Building a superpotential for the attractive Hellmann potential in two dimensions, one function at a time

In the continuum in two dimensions, H = −½∇² + V(r) in atomic units, with V(r) = −(1 + 0.5e^(−r))/r. Bound the lowest level E with m = 0 and with |m| = 1 by factorizing H. Errors are relative to the binding energy.

Bounds are rounded outwards (lower ones down, upper ones up). Errors come from the printed numbers, unless stated otherwise; those marked "under" are worst cases, rounded up.

For m = 0 and any φ(r), let A = d/dr − 1/(2r) + φ. On reduced radial functions H = ½A†A + L, where L = V + ½(φ′ + φ/r − φ²), so E ≥ inf L (Barta), as A†A ≥ 0. If the solution of Au = 0 has a finite norm and energy, it gives the upper bound ⟨L⟩. Maximizing inf L is a convex problem. Of 27 candidate terms, each step adds the one that does best and can be rounded and proved in interval arithmetic, with near ties going to the shorter formula. A few of the others, picked by rank, are compared with it, using unrounded and uncertified optima. The tables give each step's bounds, L at a few radii, and the time to round and prove the lower bound. Errors are measured from the middle of the node count's interval.

1. Alone, a constant leaves an error of 11%. Using 1/(1 + r) instead would make it 3.0 times as large, and using e^(−r) instead would make it 3.4 times as large. With φ = 3, L = 0.5/r − 4.5 − 0.5e^(−r)/r ≥ −4.5, tightest at r = ∞. Here u = √r exp(−3r).
2. Adding 1/(1 + r) removes 94% of the error. That gain would be 98% as large with e^(−r), under 1% with r/(1 + r²) and under 1% with 1/r. With φ = 2.861 + 0.15/(1 + r), L = 0.4305/r − 4.0926605 + 0.075/(r(1 + r)) − 0.42915/(1 + r) − 0.08625/(1 + r)² − 0.5e^(−r)/r ≥ −4.096, tightest at r ≈ 0.14. Here u = √r (1 + r)^(−0.15) exp(−2.861r).
3. Adding e^(−2r) removes 95% of the error. That gain would be 99% as large with r e^(−r), 85% with 1/(0.5 + r) and under 1% with 1/√r. With φ = 2.8 + 0.319/(1 + r) − 0.1182e^(−2r), L = 0.4/r − 3.92 + 0.1595/(r(1 + r)) − 0.8932/(1 + r) − 0.2103805/(1 + r)² − 0.5e^(−r)/r − 0.0591e^(−2r)/r + 0.44916e^(−2r) + 0.0377058e^(−2r)/(1 + r) − 0.00698562e^(−4r) ≥ −4.073, tightest at r ≈ 0.082 and 0.57.
4. Adding e^(−5r) removes 99% of the error. That gain would be 92% as large with 1/(0.5 + r). With φ = 2.846 + 0.21689/(1 + r) − 0.056426e^(−2r) − 0.006464e^(−5r), φ′ = −0.21689/(1 + r)² + 0.112852e^(−2r) + 0.03232e^(−5r) and L ≥ −4.07173, tightest at r ≈ 0.16 and 0.63.

A validated node count gives −4.07171938 < E < −4.07171937.
step | lower | error | upper | error | L(0.02) | L(0.11) | L(0.28) | L(0.57) | L(1) | time
1 | −4.5 | 11% | −4.07142 | 0.0074% | −4.00 | −4.03 | −4.06 | −4.12 | −4.18 | 6 ms
2 | −4.096 | 0.60% | −4.071700 | 0.00048% | −3.900 | −4.093 | −4.083 | −4.058 | −4.045 | 40 ms
3 | −4.073 | 0.031% | −4.07171893 | 0.000011% | −4.0628 | −4.0727 | −4.0717 | −4.0729 | −4.0682 | 60 ms
4 | −4.07173 | 0.00026% | −4.071719375 | under 2×10⁻⁷% | −4.071719 | −4.071728 | −4.071724 | −4.071728 | −4.071635 | 0.1 s

Refitting without one term multiplies the final unrounded error by 5000 (a constant), 3500 (1/(1 + r)), 610 (e^(−2r)) and 120 (e^(−5r)). At step 3 the dual optimum (uncertified), the lowest-energy distribution that these terms can't rule out, puts probabilities 0.464 and 0.536 at r ≈ 0.0927 and 0.559. Its ⟨r⟩ ≈ 0.343 and ⟨V⟩ ≈ −8.52 compare with the true 0.337 and −8.51.

For |m| = 1, L = V + ½(φ′ + 3φ/r − φ²).

1. Alone, 1/(10 + r) leaves an error of 5.1%. Using e^(−0.1r) instead would make it 1.4 times as large, and using 1/√r instead would make it 10 times as large. With φ = 10/(10 + r), L = −1/r + 15/(r(10 + r)) − 55/(10 + r)² − 0.5e^(−r)/r ≥ −0.291, tightest at r ≈ 2.0. Here u = r^(3/2) (10 + r)⁻¹⁰.
2. Adding e^(−0.1r) removes 46% of the error. That gain would be 73% as large with r e^(−0.25r²). With φ = 29/(10 + r) − 1.9e^(−0.1r), L = −1/r − 2.85e^(−0.1r)/r + 0.095e^(−0.1r) − 1.805e^(−0.2r) + 43.5/(r(10 + r)) + 55.1e^(−0.1r)/(10 + r) − 435/(10 + r)² − 0.5e^(−r)/r ≥ −0.2845, tightest at r ≈ 2.8. Here u = r^(3/2) (10 + r)⁻²⁹ exp(−19e^(−0.1r)).
3. Adding e^(−2r) removes 80% of the error. That gain would be 99% as large with r e^(−0.25r²). With φ = 30.47/(10 + r) − 2.075e^(−0.1r) + 0.04e^(−2r), φ′ = −30.47/(10 + r)² + 0.2075e^(−0.1r) − 0.08e^(−2r) and L ≥ −0.2784, tightest at r ≈ 2.0 and 14.

A validated node count gives −0.2769120 < E < −0.2769119.
step | lower | error | upper | error | L(0.4) | L(1.2) | L(2.2) | L(3.7) | L(7) | time
1 | −0.291 | 5.1% | −0.2750 | 0.69% | −0.241 | −0.281 | −0.290 | −0.271 | −0.207 | 9 ms
2 | −0.2845 | 2.7% | −0.27679 | 0.044% | −0.2332 | −0.2687 | −0.2830 | −0.2827 | −0.2732 | 20 ms
3 | −0.2784 | 0.54% | −0.276899 | 0.0047% | −0.2742 | −0.2777 | −0.2783 | −0.2752 | −0.2711 | 80 ms

At step 3 the dual optimum (uncertified), the lowest-energy distribution that these terms can't rule out, puts probabilities 0.078, 0.879 and 0.043 at r ≈ 0.578, 2.04 and 13.8. Its ⟨r⟩ ≈ 2.43 and ⟨V⟩ ≈ −0.635 compare with the true 2.44 and −0.631.

These factorizations alone put the excitation energy between 3.7933 and 3.7949.